A particle in a convex octagon

The vertices are A(2, 0), B(6, 1), C(9, 3), D(10, 5), E(6, 6), F(1, 6), G(0, 4) and H(0, 1). Bound the lowest eigenvalue λ of the continuum −∇² with hard walls.

Bounds are rounded outwards (lower ones down, upper ones up), and mean energies are rounded up. Gaps and errors come from the printed bounds.

Each side has a linear function d that vanishes on it, and a point's distance from it is d/|∇d|.

side | function | length | value at (3, 3) | length/distance
AB | d₁ = 4y + 2 − x | √17 | 11 | 17/11
BC | d₂ = 3y + 9 − 2x | √13 | 12 | 13/12
CD | d₃ = y + 15 − 2x | √5 | 12 | 5/12
DE | d₄ = 30 − x − 4y | √17 | 15 | 17/15
EF | d₅ = 6 − y | 5 | 3 | 5/3
FG | d₆ = 2x + 4 − y | √5 | 7 | 5/7
GH | d₇ = x | 3 | 3 | 1
HA | d₈ = x + 2y − 2 | √5 | 7 | 5/7

The area is S = 44, the perimeter P = 26.560, and the last column adds up to Q = 8.2740. As d₁ + 4d₅ + d₇ = 26, the inradius is R ≤ 26/(√17 + 4 + 1) ≤ 2.850. With j = 2.4048255… the first zero of J₀, the classical inequalities for convex regions give:

name | inequality | bound
Hersch | λ ≥ (π/2R)² | 0.3037
Makai | λ ≥ (πP/4S)² | 0.2247
Faber–Krahn | λ ≥ πj²/S | 0.4129
Pólya–Szegő | λ ≤ j²Q/2S | 0.5438
Pólya | λ ≤ (πP/2S)² | 0.8991

Next, |∇ψ|² = (1/10)(∂xψ − 2∂yψ)² + (5/6)(∂xψ)² + (1/15)(∂xψ + 3∂yψ)². The longest chords in these directions are (25/9)×(1, −2) (between F and (34/9, 4/9)), (19/2)×(1, 0) (between G and (19/2, 4)) and 2×(1, 3) (between A and (4, 6)). On a chord t×v, the squared derivative along v costs at least π²/t², so λ ≥ π²(81/6250 + 10/1083 + 1/60) ≥ 0.3835.

Barta's bound is the infimum of −∇²φ/φ for a positive φ. With φ = d₁^0.8 d₂^0.1 d₃^0.8 d₄^0.2 d₅^0.8 d₆^0.5 d₇^0.5 d₈^0.3 that ratio is

2.72/d₁² + 1.17/d₂² + 0.8/d₃² + 2.72/d₄² + 0.16/d₅² + 1.25/d₆² + 0.25/d₇² + 1.05/d₈² − 2.24/(d₁d₂) − 7.68/(d₁d₃) + 4.8/(d₁d₄) + 5.12/(d₁d₅) + 4.8/(d₁d₆) + 0.8/(d₁d₇) − 3.36/(d₁d₈) − 1.12/(d₂d₃) + 0.4/(d₂d₄) + 0.48/(d₂d₅) + 0.7/(d₂d₆) + 0.2/(d₂d₇) − 0.24/(d₂d₈) + 0.64/(d₃d₄) + 1.28/(d₃d₅) + 4/(d₃d₆) + 1.6/(d₃d₇) − 1.28/(d₄d₅) − 0.4/(d₄d₆) + 0.2/(d₄d₇) + 1.08/(d₄d₈) − 0.8/(d₅d₆) + 0.96/(d₅d₈) − 1/(d₆d₇) − 0.3/(d₇d₈).

Exact Bernstein coefficients on 30 triangles show it to be at least 0.363. At (3.9, 2.8), where d = (9.3, 9.6, 10, 14.9, 3.2, 9, 3.9, 7.5), it is 0.3642. This bound is below Faber–Krahn's.

Crouzeix–Raviart elements prove λ₂ ≥ 0.929, so Temple's bound is mean − variance/(0.929 − mean). The trial states are d₁d₂d₃d₄d₅d₆d₇d₈ times a polynomial. The mean energy and variance below belong to the polynomial that is best for Temple, and Rayleigh's upper bound has its own.

degree | terms | mean | variance | Temple | Rayleigh | gap/Rayleigh | time
0 | 1 | 0.5818 | 0.375 | no bound | 0.5818 | – | 10 ms
1 | 3 | 0.5725 | 0.280 | no bound | 0.5618 | – | 20 ms
2 | 6 | 0.5387 | 0.237 | no bound | 0.5154 | – | 20 ms
4 | 15 | 0.5372 | 0.1754 | 0.0895 | 0.5011 | 82% | 30 ms
6 | 28 | 0.5404 | 0.13272 | 0.1988 | 0.4967 | 60% | 60 ms
8 | 45 | 0.5403 | 0.10876 | 0.2604 | 0.4952 | 47% | 0.1 s

Lehmann–Goerisch with 1171 quintic finite-element functions gives 0.4937210 ≤ λ ≤ 0.4937214. Measured from the latter, Temple's error at degree 8 is about 160 times Rayleigh's. At E, with 166.0°, ψ grows as r^1.08, but these polynomials as r².